LiH₂⁴⁺ as a symmetric line: a lower bound from the local energy of a combination of Slater functions

An electron moves around these fixed nuclei, with positions (x, y, z) in bohr:
  1: charge 3 at (0, 0, 0)
  2: charge 1 at (0, 0, 1.4)
  3: charge 1 at (0, 0, −1.4)
E is the ground-state energy. In atomic units, without the constant repulsion between the nuclei, H = −∇²/2 + V, where V is the sum over the nuclei of −(charge)/(distance from the nucleus). Write Δ for ∇².
A variational calculation with many Gaussians gives E ≈ −5.932 (computed). The task is to prove a lower bound without a basis set.

Terms that are alike share a coefficient, and are written as sums:
  Σ is over all the nuclei
  Σ_A is over nucleus 1
  Σ_K is over the pairs (1, 2) and (1, 3), 1.4 apart
  Σ_L is over the pair (2, 3), 2.8 apart
  Σ_T is over the triple (1, 2, 3)
Inside a sum, a, b and d are the electron's distances from the first, second and third nucleus. So |∇a| = 1 and Δa = 2/a, and c = ∇a·∇b is the cosine of the angle between the directions to the two nuclei. Also r² = x² + y² + z².

For a positive function P, which may have cusps but no kink across a surface, the local energy of φ = P is
  W = Hφ/φ = V − ΔP/(2P).
For any state ψ, integration by parts gives ⟨ψ|H − W|ψ⟩ = ∫|∇ψ − ψ∇φ/φ|²/2 ≥ 0, so E ≥ inf W (Barta's inequality). If P is a linear combination of fixed functions, W ≥ a given bound is one linear constraint on the coefficients for each point, so the best bound comes from linear programs, and needs no integrals. Only a few constraints are active. Adding a multiple of f to P changes W at the rate ((V − W)f − Δf/2)/P. The sum of these rates, weighted by the active constraints' Lagrange multipliers, is the rate at which the best bound starts to change, so it gives the coefficient's sign. The exception is an f that outgrows P far away, as a negative coefficient would then make P negative. Limits are for ε → 0⁺. Where W diverges, the constraint is that its leading coefficient is not negative, and the rates are those of that coefficient. The rates use the printed coefficients. Multipliers and optimized values are only computed. The multipliers add up to 1, apart from those where W diverges, and negligible ones are left out. “Proved” means that P > 0 and W ≥ the bound were verified for all configurations by interval arithmetic on boxes, with 1/r as a coordinate far away, and with each pole bounded through its coefficient. Proved bounds are rounded down, and the gaps and their percentages come from the bounds and E as printed.

Far away, W tends to −k²/2 if P falls off as exp(−kr), so the bound can only approach E if k ≤ √(−2E) ≈ 3.44. Start with equal orbitals on all the nuclei, P = Σ(exp(−3.1a)). At a nucleus, W has a pole with coefficient 3.1/P minus the charge. For one nucleus of each kind:
  nucleus 1: P ≈ 1.026, coefficient 0.021
  nucleus 2: P ≈ 1.013, coefficient 2.060
No pole is negative, and E ≥ −6.91 is proved, which leaves a gap of 0.98 to the computed E. W is lowest at (0, 0, 0.53), 0.53 from nucleus 1, which is constraint (1).

Each new term comes from a scan of simple ones, with exponents and constants sized from the variational calculation. Every candidate in turn is added, with all the coefficients roughly optimized, and is set aside if that fails or makes them very large. One of the rest is picked by how close its bound comes to the computed E, with a penalty for a long formula. The other candidates shown are sampled afterwards, favouring those that gain, but leaving out any that beat it or nearly tie. Pairs of the candidates shown are tried too, though some may be skipped. A pair is kept only if it looks clearly better than those tried that include the term picked and have no tiny coefficient. The search also tries dropping a term that it added earlier. These tries are reported only when they are adopted.

Round 1. About 70 candidates are tried for a term βf, including these:
  f = Σ_K(exp(−3.1a − 1.55b)), Δf = Σ_K((−6.2/a − 3.1/b + 2.4025(5 + 4c)) exp(−3.1a − 1.55b)).
  f = Σ_L(b² exp(−3.1a) + a² exp(−3.1b)), Δf = Σ_L((6 − 6.2b²/a + 9.61b² − 12.4bc) exp(−3.1a) + (6 − 6.2a²/b + 9.61a² − 12.4ac) exp(−3.1b)). It outgrows P far away, so β ≥ 0.
  f = Σ_T(abd exp(−1.1a − 1.1b − 1.1d)).
  f = Σ_L((a − b) exp(−3.1a) + (b − a) exp(−3.1b)), Δf = Σ_L((2/a − 6.2(a − b)/a − 2/b + 6.2(c − 1) + 9.61(a − b)) exp(−3.1a) + (−2/a + 2/b − 6.2(b − a)/b + 6.2(c − 1) + 9.61(b − a)) exp(−3.1b)).
  f = Σ_K(exp(−1.55a − 1.55b)), Δf = Σ_K((−3.1/a − 3.1/b + 4.805(1 + c)) exp(−1.55a − 1.55b)).
With all the coefficients optimized again:
  f | rate at (1) | best β | bound
  Σ_K(exp(−3.1a − 1.55b)) | 0.98 | 0.70 | −6.48
  Σ_L(b² exp(−3.1a) + a² exp(−3.1b)) | −5.5 | no gain (meaning under about 1% of what is left to gain)
  Σ_T(abd exp(−1.1a − 1.1b − 1.1d)) | 0.078 | 0.23 | −6.89
  Σ_L((a − b) exp(−3.1a) + (b − a) exp(−3.1b)) | 1.9 | 0.30 | −6.42
  Σ_K(exp(−1.55a − 1.55b)) | 1.7 | 0.063 | −6.81
Keep Σ_L((a − b) exp(−3.1a) + (b − a) exp(−3.1b)), so that P = Σ(exp(−3.1a)) + β Σ_L((a − b) exp(−3.1a) + (b − a) exp(−3.1b)).
With β = 0.3, E ≥ −6.43 is proved, which leaves a gap of 0.50.
At the optimum, the active constraints are:
  (1) (0, 0, 0.37), 0.37 from nucleus 1: multiplier 1
  (2) (ε, 0, 1.4), on nucleus 2: the coefficient of 1/ε in W, multiplier 0.027

Round 2. About 70 candidates are tried for a term γf, including these:
  f = Σ_K(exp(−3.1a)/(1 + b)), Δf = Σ_K((−6.2/(a(1 + b)) + 9.61/(1 + b) − 2/(b(1 + b)²) + 6.2c/(1 + b)² + 2/(1 + b)³) exp(−3.1a)).
  f = Σ_T(exp(−1.1a − 1.1b − 1.1d)).
  f = Σ_A(a² exp(−3.1a)), Δf = Σ_A((6 − 18.6a + 9.61a²) exp(−3.1a)). It outgrows P far away, so γ ≥ 0.
  f = z² exp(−3.1√(0.2 + r²))/(0.2 + r²), Δf = (2/(0.2 + r²) − 21.7z²/((0.2 + r²)√(0.2 + r²)) − 14z²/(0.2 + r²)² + 9.61r²z²/(0.2 + r²)² + 15.5r²z²/((0.2 + r²)²√(0.2 + r²)) + 8r²z²/(0.2 + r²)³) exp(−3.1√(0.2 + r²)).
With all the coefficients optimized again:
  f | rates at (1), (2) | weighted sum | best γ | bound
  Σ_K(exp(−3.1a)/(1 + b)) | 0.71, −0.032 | 0.71 | 0.55 | −6.19
  Σ_T(exp(−1.1a − 1.1b − 1.1d)) | 0.072, −0.0018 | 0.072 | 0.24 | −6.41
  Σ_A(a² exp(−3.1a)) | −0.59, −0.17 | −0.59 | no gain
  z² exp(−3.1√(0.2 + r²))/(0.2 + r²) | 3.2, −0.062 | 3.2 | 0.045 | −6.31
Keep Σ_K(exp(−3.1a)/(1 + b)), so that P = Σ(exp(−3.1a)) + β Σ_L((a − b) exp(−3.1a) + (b − a) exp(−3.1b)) + γ Σ_K(exp(−3.1a)/(1 + b)).
With γ = 0.6 and β = 0.3, E ≥ −6.2 is proved, which leaves a gap of 0.27.

Round 3. So far k = 3.1. Try other values in P = Σ(exp(−ka)) + β Σ_L((a − b) exp(−ka) + (b − a) exp(−kb)) + γ Σ_K(exp(−ka)/(1 + b)), optimizing the coefficients for each:
  k = 2.4: no bound
  k = 2.7: no bound
  k = 2.9: no bound
  k = 3.1: −6.193
  k = 3.2: −6.310
  k = 3.4: −6.627
So k stays at 3.1.

Round 4. About 70 candidates are tried for a term δf, including these:
  f = Σ_L((a + b) exp(−1.55a − 1.55b)), Δf = Σ_L((2/a − 3.1(a + b)/a + 2/b − 3.1(a + b)/b − 6.2(1 + c) + 4.805(1 + c)(a + b)) exp(−1.55a − 1.55b)). It outgrows P far away, so δ ≥ 0.
  f = Σ_K((a − b)² exp(−1.55a − 1.55b)), Δf = Σ_K((4(a − b)/a − 3.1(a − b)²/a − 4(a − b)/b − 3.1(a − b)²/b + 4(1 − c) + 4.805(1 + c)(a − b)²) exp(−1.55a − 1.55b)).
  f = Σ_A(exp(−3.1a)), Δf = Σ_A((9.61 − 6.2/a) exp(−3.1a)).
  f = Σ_A(a³ exp(−3.1a)), Δf = Σ_A((12a − 24.8a² + 9.61a³) exp(−3.1a)). It outgrows P far away, so δ ≥ 0.
  f = Σ_L((a − b)² exp(−1.55a − 1.55b)), Δf = Σ_L((4(a − b)/a − 3.1(a − b)²/a − 4(a − b)/b − 3.1(a − b)²/b + 4(1 − c) + 4.805(1 + c)(a − b)²) exp(−1.55a − 1.55b)).
  f = exp(−3.1√(0.5 + r²)), Δf = (9.61r²/(0.5 + r²) + 3.1r²/((0.5 + r²)√(0.5 + r²)) − 9.3/√(0.5 + r²)) exp(−3.1√(0.5 + r²)).
With all the coefficients optimized again:
  f | best δ | bound
  Σ_L((a + b) exp(−1.55a − 1.55b)) | no gain
  Σ_K((a − b)² exp(−1.55a − 1.55b)) | 0.13 | −6.172
  Σ_A(exp(−3.1a)) | 2.4 | −6.109
  Σ_A(a³ exp(−3.1a)) | no gain
  Σ_L((a − b)² exp(−1.55a − 1.55b)) | −1.7 | −6.048
  exp(−3.1√(0.5 + r²)) | 0.95 | −6.095
Keep Σ_L((a − b)² exp(−1.55a − 1.55b)), so that P = Σ(exp(−3.1a)) + β Σ_L((a − b) exp(−3.1a) + (b − a) exp(−3.1b)) + γ Σ_K(exp(−3.1a)/(1 + b)) + δ Σ_L((a − b)² exp(−1.55a − 1.55b)).
With δ = −1.7, γ = 0.6 and β = 0.27, E ≥ −6.05 is proved, which leaves a gap of 0.12.
At the optimum, the active constraints are:
  (1) (0.36, 0, 0), 0.36 from nucleus 1: multiplier 0.676
  (2) (0.37, 0, 0.64), 0.74 from nucleus 1: multiplier 0.32
  (3) (0, 0, 1.65), 0.25 from nucleus 2: multiplier 0.004

Round 5. About 70 candidates are tried for a term ηf, including these:
  f = Σ_K((b² − a²) exp(−6b)), Δf = Σ_K((12a²/b − 36b − 36a² + 24ac + 36b²) exp(−6b)).
  f = Σ_K((a − b) exp(−3.1a)), Δf = Σ_K((2/a − 6.2(a − b)/a − 2/b + 6.2(c − 1) + 9.61(a − b)) exp(−3.1a)).
  f = Σ_L(b² exp(−3.1a) + a² exp(−3.1b)). It outgrows P far away, so η ≥ 0.
  f = Σ_L(exp(−3.1a − 1.55b) + exp(−1.55a − 3.1b)), Δf = Σ_L((−6.2/a − 3.1/b + 2.4025(5 + 4c)) exp(−3.1a − 1.55b) + (−3.1/a − 6.2/b + 2.4025(5 + 4c)) exp(−1.55a − 3.1b)).
  f = Σ_K(exp(−5a − 5b)), Δf = Σ_K((−10/a − 10/b + 50 + 50c) exp(−5a − 5b)).
  f = exp(−3.1√(0.2 + r²)), Δf = (9.61r²/(0.2 + r²) + 3.1r²/((0.2 + r²)√(0.2 + r²)) − 9.3/√(0.2 + r²)) exp(−3.1√(0.2 + r²)).
  f = Σ_A(a² exp(−3.1a)). It outgrows P far away, so η ≥ 0.
With all the coefficients optimized again:
  f | rates at (1), (2), (3) | weighted sum | best η | bound
  Σ_K((b² − a²) exp(−6b)) | −0.012, 0.47, −170 | −0.54 | no gain
  Σ_K((a − b) exp(−3.1a)) | 0.12, 2.5, 0.44 | 0.88 | 0.021 | −6.039
  Σ_L(b² exp(−3.1a) + a² exp(−3.1b)) | −1.1, −7.0, 930 | 0.74 | no gain
  Σ_L(exp(−3.1a − 1.55b) + exp(−1.55a − 3.1b)) | −0.011, 0.047, 0.19 | 0.0084 | 0.91 | −6.043
  Σ_K(exp(−5a − 5b)) | −0.0082, 0.0039, −0.048 | −0.0045 | −1.3 | −6.043
  exp(−3.1√(0.2 + r²)) | 0.49, 0.34, −0.32 | 0.44 | 0.13 | −6.012
  Σ_A(a² exp(−3.1a)) | −0.48, 0.82, −0.15 | −0.063 | no gain
Keep exp(−3.1√(0.2 + r²)), so that P = Σ(exp(−3.1a)) + β Σ_L((a − b) exp(−3.1a) + (b − a) exp(−3.1b)) + γ Σ_K(exp(−3.1a)/(1 + b)) + δ Σ_L((a − b)² exp(−1.55a − 1.55b)) + η exp(−3.1√(0.2 + r²)).
With η = 0.13, δ = −1.7, γ = 1.04 and β = 0.269, E ≥ −6.014 is proved, which leaves a gap of 0.082.
At the optimum, the active constraints are:
  (1) (0.36, 0, 0), 0.36 from nucleus 1: multiplier 0.547
  (2) (0.58, 0, 0.69), 0.90 from nucleus 1: multiplier 0.24
  (3) (0.15, 0, 0), 0.15 from nucleus 1: multiplier 0.21
  (4) (0, 0, 1.7), 0.30 from nucleus 2: multiplier 0.003

Round 6. About 60 candidates are tried for a term ζf, including these:
  f = Σ_K(exp(−5a − 5b)).
  f = Σ_K(exp(−3.1b)/(0.5 + a)), Δf = Σ_K((−6.2/(b(0.5 + a)) + 9.61/(0.5 + a) − 2/(a(0.5 + a)²) + 6.2c/(0.5 + a)² + 2/(0.5 + a)³) exp(−3.1b)).
  f = Σ_K(exp(−3.1a − 1.55b)).
  f = exp(−6√(0.5 + r²)), Δf = (36r²/(0.5 + r²) + 6r²/((0.5 + r²)√(0.5 + r²)) − 18/√(0.5 + r²)) exp(−6√(0.5 + r²)).
  f = Σ_K(exp(−3a − 3b)), Δf = Σ_K((−6/a − 6/b + 18 + 18c) exp(−3a − 3b)).
  f = exp(−6√(0.2 + r²)), Δf = (36r²/(0.2 + r²) + 6r²/((0.2 + r²)√(0.2 + r²)) − 18/√(0.2 + r²)) exp(−6√(0.2 + r²)).
  f = Σ_A(exp(−3.1a)/(0.5 + a)), Δf = Σ_A((−6.2/(a(0.5 + a)) + 9.61/(0.5 + a) − 2/(a(0.5 + a)²) + 6.2/(0.5 + a)² + 2/(0.5 + a)³) exp(−3.1a)).
With all the coefficients optimized again:
  f | rates at (1), (2), (3), (4) | weighted sum | best ζ | bound
  Σ_K(exp(−5a − 5b)) | −0.0065, −0.0068, −0.0042, −0.034 | −0.0062 | −2.8 | −5.997
  Σ_K(exp(−3.1b)/(0.5 + a)) | −0.22, 0.097, −0.34, 21 | −0.11 | −0.11 | −6.006
  Σ_K(exp(−3.1a − 1.55b)) | −0.13, 0.045, −0.018, −0.27 | −0.065 | −0.17 | −6.005
  exp(−6√(0.5 + r²)) | 0.041, −0.028, −0.042, −0.0045 | 0.0069 | 0.26 | −6.011
  Σ_K(exp(−3a − 3b)) | −0.062, 0.0044, −0.049, −0.35 | −0.044 | −0.46 | −6.001
  exp(−6√(0.2 + r²)) | 0.14, −0.12, 0.058, −0.0083 | 0.060 | 0.046 | −6.010
  Σ_A(exp(−3.1a)/(0.5 + a)) | −0.95, −0.68, 2.8, −0.22 | −0.096 | no gain
Some of their pairs, including the one that looked best, as ζf + κg:
  f | g | best ζ, κ | bound
  Σ_K(exp(−3.1b)/(0.5 + a)) | exp(−6√(0.2 + r²)) | −0.38, −0.19 | −6.002
  Σ_K(exp(−3.1a − 1.55b)) | exp(−6√(0.5 + r²)) | −8.8, −26 | −5.972
  Σ_K(exp(−5a − 5b)) | Σ_K(exp(−3.1a − 1.55b)) | −2.5, −0.11 | −5.995
  Σ_K(exp(−5a − 5b)) | Σ_A(exp(−3.1a)/(0.5 + a)) | −3.3, 0.011 | −5.996
Keep Σ_K(exp(−3.1a − 1.55b)) and exp(−6√(0.5 + r²)), so that P = Σ(exp(−3.1a)) + β Σ_L((a − b) exp(−3.1a) + (b − a) exp(−3.1b)) + γ Σ_K(exp(−3.1a)/(1 + b)) + δ Σ_L((a − b)² exp(−1.55a − 1.55b)) + η exp(−3.1√(0.2 + r²)) + ζ Σ_K(exp(−3.1a − 1.55b)) + κ exp(−6√(0.5 + r²)).
With κ = −30, ζ = −9.8, η = 3.8, δ = 1.9, γ = 21.3 and β = 0.3, E ≥ −5.974 is proved, which leaves a gap of 0.042.

In all, P = Σ(exp(−3.1a)) + 0.3 Σ_L((a − b) exp(−3.1a) + (b − a) exp(−3.1b)) + 21.3 Σ_K(exp(−3.1a)/(1 + b)) + 1.9 Σ_L((a − b)² exp(−1.55a − 1.55b)) + 3.8 exp(−3.1√(0.2 + r²)) − 9.8 Σ_K(exp(−3.1a − 1.55b)) − 30 exp(−6√(0.5 + r²))
gives E ≥ −5.974. The gap is 0.71% of the binding energy, −E.